Ising sawtooth chain, with J₁, J₂, J₃, J₄, J₅ and h

Each cell of an infinite sawtooth chain has spins a and b, each ±1. A prime marks a spin of the previous cell, and a double prime one of the cell before that. The energy is the sum over cells of w = J₁aa′ + J₂(ab + ab′) + J₃bb′ + J₄aa″ + J₅(ba′ + ab″) − h(a + b). Bound the least energy per cell, E₀, over all sequences, for (J₁, J₂, J₃, J₄, J₅, h) = (2, 2, 2, 1, 1, 2), (2, 1, 1, 1, 2, 5) and (−2, 2, 1, 2, −1, 1).

Write a cell (a, b) as U = ++, X = +−, Y = −+ or D = −−. A sequence is a walk v → v′ on 16 states, the last two cells, and w(x) is the cost of appending x. For any function u, u(v′) − u(v) telescopes, so E₀ ≥ min [w + u(v′) − u(v)] over all steps. Any cycle's mean cost is an upper bound, and the best u reaches the minimum mean cycle.

For (2, 2, 2, 1, 1, 2), no step is cheaper than appending U to DD, so E₀ ≥ −2 − 2 − 1 − 2 − 4 = −11. Let fₖ(v) = min [w + fₖ₋₁(v′)], with f₀ = 0, be the least cost of k steps from v.

v | w(U) | w(X) | w(Y) | w(D) | f₁ | f₂ | f₃ | f₄ | f₅ | f₆
UU | 7 | 1 | −5 | −3 | −5 | −10 | −13 | −18 | −21 | −24
UX | −1 | 1 | −5 | 5 | −5 | −8 | −11 | −14 | −19 | −22
UY | 1 | −1 | −3 | 3 | −3 | −6 | −9 | −14 | −17 | −20
UD | −7 | −1 | −3 | 11 | −7 | −10 | −15 | −18 | −21 | −24
XU | 5 | −1 | −3 | −1 | −3 | −8 | −11 | −16 | −19 | −22
XX | −3 | −1 | −3 | 7 | −3 | −6 | −11 | −14 | −19 | −22
XY | −1 | −3 | −1 | 5 | −3 | −6 | −9 | −14 | −17 | −22
XD | −9 | −3 | −1 | 13 | −9 | −12 | −17 | −20 | −23 | −26
YU | 5 | −1 | −3 | −1 | −3 | −8 | −11 | −16 | −19 | −22
YX | −3 | −1 | −3 | 7 | −3 | −6 | −11 | −14 | −19 | −22
YY | −1 | −3 | −1 | 5 | −3 | −6 | −9 | −14 | −17 | −22
YD | −9 | −3 | −1 | 13 | −9 | −12 | −17 | −20 | −23 | −26
DU | 3 | −3 | −1 | 1 | −3 | −8 | −11 | −14 | −17 | −22
DX | −5 | −3 | −1 | 9 | −5 | −8 | −13 | −16 | −21 | −24
DY | −3 | −5 | 1 | 7 | −5 | −8 | −11 | −16 | −19 | −24
DD | −11 | −5 | 1 | 15 | −11 | −14 | −19 | −22 | −25 | −28

Cutting the walk into free pieces of k steps gives E₀ ≥ min fₖ/k = −11, −7, −19/3, −11/2, −5, −14/3. Karp's algorithm finds the cycle (UXYXUD), which gives E₀ ≤ −11/3, leaving gaps of 39%, 18%, 14%, 9.8%, 7.1%, 5.4%. Gaps are relative to the full range of the energy per cell, from the minimum to the maximum mean cycle, 56/3. Take u = min [fₖ + (11/3)k] over k = 0 to 6. Then no excess Δ = w + u(v′) − u(v) + 11/3 is negative:

v | u | Δ(U) | Δ(X) | Δ(Y) | Δ(D)
UU | −10/3 | 32/3 | 20/3 | 2 | 0
UX | −4/3 | 8/3 | 16/3 | 0 | 4
UY | 0 | 10/3 | 2 | 2/3 | 2/3
UD | −4 | 0 | 4 | 8/3 | 32/3
XU | −4/3 | 20/3 | 8/3 | 2 | 0
XX | −2/3 | 0 | 8/3 | 4/3 | 16/3
XY | 0 | 4/3 | 0 | 8/3 | 8/3
XD | −6 | 0 | 4 | 20/3 | 44/3
YU | −4/3 | 20/3 | 8/3 | 2 | 0
YX | −2/3 | 0 | 8/3 | 4/3 | 16/3
YY | 0 | 4/3 | 0 | 8/3 | 8/3
YD | −6 | 0 | 4 | 20/3 | 44/3
DU | −2/3 | 4 | 0 | 10/3 | 4/3
DX | −8/3 | 0 | 8/3 | 16/3 | 28/3
DY | −2 | 4/3 | 0 | 20/3 | 20/3
DD | −8 | 0 | 4 | 32/3 | 56/3

Δ vanishes along UD → DU → UX → XY → YX → XU → UD, which repeats (UXYXUD), so E₀ = (−J₁ − 3J₃ − J₄ − h)/3 = −11/3. No other cycle ties. A cheapest fault, …(UXYXUD) UD (UXYXUD)…, pays 4/3 on DU → UD. Now vary J₂ alone. As E₀ is concave, certificates at the crossings and limits (not shown) prove the whole table.

a ground state | E₀ | range
(U) | 3 + 2J₂ | J₂ ≤ −6
(UUDY) | J₂ − 3 | −6 ≤ J₂ ≤ −2
(UXYUD) | (2J₂ − 21)/5 | −2 ≤ J₂ ≤ 4/3
(UXYXUD) | −11/3 | 4/3 ≤ J₂ ≤ 8/3
(UYYX) | −1 − J₂ | 8/3 ≤ J₂ ≤ 4
(X) | 3 − 2J₂ | J₂ ≥ 4

For (2, 1, 1, 1, 2, 5), no step is cheaper than appending U to DD, so E₀ ≥ −2 − 1 − 1 − 4 − 10 = −18.

v | w(U) | w(X) | w(Y) | w(D) | f₁ | f₂ | f₃ | f₄ | f₅
UU | 0 | 2 | −4 | 2 | −4 | −12 | −18 | −22 | −30
UX | −4 | 2 | −4 | 6 | −4 | −16 | −18 | −26 | −32
UY | −8 | 2 | −4 | 10 | −8 | −14 | −18 | −24 | −30
UD | −12 | 2 | −4 | 14 | −12 | −18 | −22 | −32 | −36
XU | −4 | −2 | 0 | 6 | −4 | −8 | −18 | −22 | −28
XX | −8 | −2 | 0 | 10 | −8 | −12 | −16 | −26 | −30
XY | −12 | −2 | 0 | 14 | −12 | −14 | −22 | −28 | −32
XD | −16 | −2 | 0 | 18 | −16 | −22 | −26 | −36 | −40
YU | −2 | 0 | −2 | 4 | −2 | −10 | −16 | −20 | −28
YX | −6 | 0 | −2 | 8 | −6 | −14 | −16 | −24 | −30
YY | −10 | 0 | −2 | 12 | −10 | −12 | −20 | −26 | −30
YD | −14 | 0 | −2 | 16 | −14 | −20 | −24 | −34 | −38
DU | −6 | −4 | 2 | 8 | −6 | −10 | −20 | −24 | −30
DX | −10 | −4 | 2 | 12 | −10 | −14 | −18 | −28 | −32
DY | −14 | −4 | 2 | 16 | −14 | −16 | −24 | −30 | −34
DD | −18 | −4 | 2 | 20 | −18 | −24 | −28 | −38 | −42

So E₀ ≥ min fₖ/k = −18, −12, −28/3, −19/2, −42/5. Karp's algorithm finds the cycle (UXYUD), which gives E₀ ≤ −28/5, leaving gaps of 48%, 25%, 15%, 15%, 11%. Gaps are relative to the full range, 128/5. Take u = min [fₖ + (28/5)k] over k = 0 to 5. Then no excess Δ = w + u(v′) − u(v) + 28/5 is negative:

v | u | Δ(U) | Δ(X) | Δ(Y) | Δ(D)
UU | −2 | 28/5 | 24/5 | 4/5 | 0
UX | −24/5 | 26/5 | 44/5 | 0 | 14/5
UY | −14/5 | 2/5 | 38/5 | 0 | 34/5
UD | −48/5 | 0 | 58/5 | 14/5 | 68/5
XU | −6/5 | 4/5 | 0 | 4 | 16/5
XX | −18/5 | 0 | 18/5 | 14/5 | 28/5
XY | −32/5 | 0 | 36/5 | 38/5 | 72/5
XD | −68/5 | 0 | 58/5 | 54/5 | 108/5
YU | 0 | 8/5 | 4/5 | 4/5 | 0
YX | −14/5 | 6/5 | 24/5 | 0 | 14/5
YY | −22/5 | 0 | 36/5 | 18/5 | 52/5
YD | −58/5 | 0 | 58/5 | 34/5 | 88/5
DU | −16/5 | 4/5 | 0 | 8 | 36/5
DX | −28/5 | 0 | 18/5 | 34/5 | 48/5
DY | −42/5 | 0 | 36/5 | 58/5 | 92/5
DD | −78/5 | 0 | 58/5 | 74/5 | 128/5

Δ vanishes along UD → DU → UX → XY → YU → UD, which repeats (UXYUD), so E₀ = (2J₂ + J₄ − 3J₁ − 3J₃ − 6J₅ − 2h)/5 = −28/5. No other cycle ties. A cheapest fault, …(UXYUD) UUD (UXYUD)…, pays 4/5 on DU → UU. Now vary J₂ alone.

a ground state | E₀ | range
(U) | 2J₂ − 2 | J₂ ≤ −7/2
(UUDY) | (2J₂ − 11)/2 | −7/2 ≤ J₂ ≤ −3/2
(UUD) | (2J₂ − 18)/3 | −3/2 ≤ J₂ ≤ 0
(UXYUD) | (2J₂ − 30)/5 | 0 ≤ J₂ ≤ 5/4
(UYY) | (−14 − 2J₂)/3 | 5/4 ≤ J₂ ≤ 7/2
(X) | −2J₂ | J₂ ≥ 7/2

For (−2, 2, 1, 2, −1, 1), no step is cheaper than appending U to YX, so E₀ ≥ −2 − 1 − 2 − 2 − 2 = −9.

v | w(U) | w(X) | w(Y) | w(D) | f₁ | f₂ | f₃ | f₄
UU | 1 | −1 | −3 | 3 | −3 | −8 | −11 | −20
UX | −5 | −3 | −1 | 9 | −5 | −10 | −15 | −20
UY | 7 | 1 | −5 | −3 | −5 | −8 | −17 | −22
UD | 1 | −1 | −3 | 3 | −3 | −8 | −13 | −18
XU | 3 | 1 | −5 | 1 | −5 | −10 | −13 | −22
XX | −3 | −1 | −3 | 7 | −3 | −10 | −13 | −22
XY | 9 | 3 | −7 | −5 | −7 | −10 | −19 | −24
XD | 3 | 1 | −5 | 1 | −5 | −8 | −15 | −20
YU | −3 | −5 | 1 | 7 | −5 | −10 | −15 | −20
YX | −9 | −7 | 3 | 13 | −9 | −14 | −19 | −22
YY | 3 | −3 | −1 | 1 | −3 | −12 | −17 | −22
YD | −3 | −5 | 1 | 7 | −5 | −12 | −17 | −22
DU | −1 | −3 | −1 | 5 | −3 | −8 | −13 | −18
DX | −7 | −5 | 1 | 11 | −7 | −12 | −17 | −20
DY | 5 | −1 | −3 | −1 | −3 | −10 | −15 | −20
DD | −1 | −3 | −1 | 5 | −3 | −10 | −15 | −20

So E₀ ≥ min fₖ/k = −9, −7, −19/3, −6. Karp's algorithm finds the cycle (UYYX), which gives E₀ ≤ −11/2, leaving gaps of 30%, 13%, 7.2%, 4.3%. Gaps are relative to the full range, 23/2. Take u = min [fₖ + (11/2)k] over k = 0 to 4. Then no excess Δ = w + u(v′) − u(v) + 11/2 is negative:

v | u | Δ(U) | Δ(X) | Δ(Y) | Δ(D)
UU | 0 | 13/2 | 9/2 | 2 | 17/2
UX | 0 | 1/2 | 5/2 | 2 | 29/2
UY | −1/2 | 13 | 7/2 | 0 | 2
UD | 0 | 13/2 | 3 | 5/2 | 17/2
XU | 0 | 17/2 | 13/2 | 0 | 13/2
XX | 0 | 5/2 | 9/2 | 0 | 25/2
XY | −5/2 | 17 | 15/2 | 0 | 2
XD | 0 | 17/2 | 5 | 1/2 | 13/2
YU | 0 | 5/2 | 1/2 | 6 | 25/2
YX | −7/2 | 0 | 2 | 19/2 | 22
YY | −1 | 19/2 | 0 | 9/2 | 13/2
YD | −1 | 7/2 | 0 | 15/2 | 27/2
DU | 0 | 9/2 | 5/2 | 4 | 21/2
DX | −3/2 | 0 | 2 | 11/2 | 18
DY | 0 | 21/2 | 1 | 3/2 | 7/2
DD | 0 | 9/2 | 1 | 9/2 | 21/2

Δ vanishes along YX → XU → UY → YY → YX, which repeats (UYYX), so E₀ = (2J₅ − 2J₂ − 2J₄ − h)/2 = −11/2. No other cycle ties. A cheapest fault, …(UYYX) XYYX (UYYX)…, pays 2 on YX → XX. Now vary h ≥ 0 alone.

a ground state | E₀ | range
(UYYX) | (−10 − h)/2 | 0 ≤ h ≤ 16/3
(U) | 3 − 2h | h ≥ 16/3